A Delsarte–Yudin test of a cyclic code of length 15 and dimension 6 over GF(2) as a ground state of exp(−4r²) on S¹⁴

N = 64 classical particles lie on the unit sphere in ℝ¹⁵, and r is the chord between two. The energy E sums exp(−4r²) over all 2016 pairs, and E₀ is its minimum. The candidate is the sequences of length 15 over GF(2) that obey the linear recurrence with characteristic polynomial z⁶ + z⁴ + z³ + z² + 1, with each symbol replaced by ±1 and the whole vector normalized.

Bounds are rounded outwards (lower ones down, upper ones up). Unlike other decimals, differences from a bound (also as percentages) use its printed value.

Words that differ in w places have the inner product 1 − (2/15)w. The code is linear, and listing it gives each word's partners as 25 at w = 6, 30 at w = 8, 3 at w = 10, 5 at w = 12.

With t = x·y = 1 − r²/2, a pair has f(t) = exp(8t − 8). The zonal polynomials of S¹⁴ are P₁ = t, P₂ = (15t² − 1)/14, P₃ = (17t³ − 3t)/14, P₄ = (323t⁴ − 102t² + 3)/224, … Decimals are calculated from unrounded values, and then rounded.
t | partners n | f | P₂ | P₃ | P₄
−3/5 | 5 | 2.76077×10⁻⁶ | 11/35 | −117/875 | 159/4375
−1/3 | 3 | 2.33091×10⁻⁵ | 1/21 | 5/189 | −11/567
−1/15 | 30 | 0.000196798 | −1/15 | 47/3375 | 577/50625
1/5 | 25 | 0.00166156 | −1/35 | −29/875 | −11/4375
So E/N = ½ Σ n f = 0.0237633. The candidate's structure factors S_k = 1 + Σ n P_k are S₁ = 0, S₂ = 0, S₃ = 0, S₄ = 33136/23625, so it's a 3-design. Any configuration's S_k are sums of squares, and for h = Σ c_k P_k,
2E/N = 64c₀ − h(1) + Σ n (f − h) + Σ_(k≥1) c_k S_k.
A bound needs h ≤ f and c₁, c₂, … ≥ 0.

Interpolating f at its own −3/5, −3/5, −1/3, −1/3, −1/15, −1/15, 1/5, 1/5 gives Newton coefficients 2.76077×10⁻⁶, 2.20862×10⁻⁵, 0.000206138, 0.000765654, 0.00324053, 0.00788262, 0.0212641, 0.0385117, and h = 0.00203751 + 0.0127339 P₁ + 0.037293 P₂ + 0.0674987 P₃ + 0.0828425 P₄ + 0.0707733 P₅ + 0.0397994 P₆ + 0.0128596 P₇. It proves E₀/N ≥ −0.0978, and misses the candidate by (c₄S₄ + c₅S₅ + c₆S₆ + c₇S₇)/2 ≈ 0.12.

In an ideal 3-design, the 63 partners would have Σt = −1, Σt² = 49/15, Σt³ = −1. Gauss quadrature puts them at the roots of 360t² + 105t − 17, that is at −0.4075, 0.1159, with weights 15.86, 47.14. Let h touch f nearby. The divided differences of f at −2/5, −2/5, 1/9, 1/9 are
order 0: 1.36742×10⁻⁵, 1.36742×10⁻⁵, 0.000815988, 0.000815988
order 1: 0.000109394, 0.00156974, 0.0065279
order 2: 0.00285721, 0.00970075
order 3: 0.0133895
Newton's products expand as
t + 2/5 = 2/5 + P₁
(t + 2/5)² = 17/75 + (4/5) P₁ + (14/15) P₂
(t + 2/5)²(t − 1/9) = 19/675 + (947/3825) P₁ + (434/675) P₂ + (14/17) P₃
So h = 0.00108196 + 0.00571016 P₁ + 0.0112757 P₂ + 0.0110267 P₃. The slack f − h = (t + 2/5)²(t − 1/9)² f⁽⁴⁾(ξ)/24 is nonnegative, like every derivative of f. Hence E₀/N ≥ (64c₀ − h(1))/2 ≈ (64 × 0.00108196 − 0.0290945)/2, and
0.02007 ≤ E₀/N ≤ 0.02377.

These bounds differ by 0.00370, which is 16% of the upper bound. Of the slack, 18.8% comes from t = −3/5, 0.7% from t = −1/3, 38.1% from t = −1/15 and 42.4% from t = 1/5. The candidate is not a ground state: numerical descent reaches a verified E/N ≤ 0.02071, which is below the candidate's E/N by 0.00305, or 82% of the gap. So 0.02007 ≤ E₀/N ≤ 0.02071.

Lower degrees give 0.009 (degree 1, contacts at −0.016) and 0.013 (degree 2, contacts at −1, 0.037).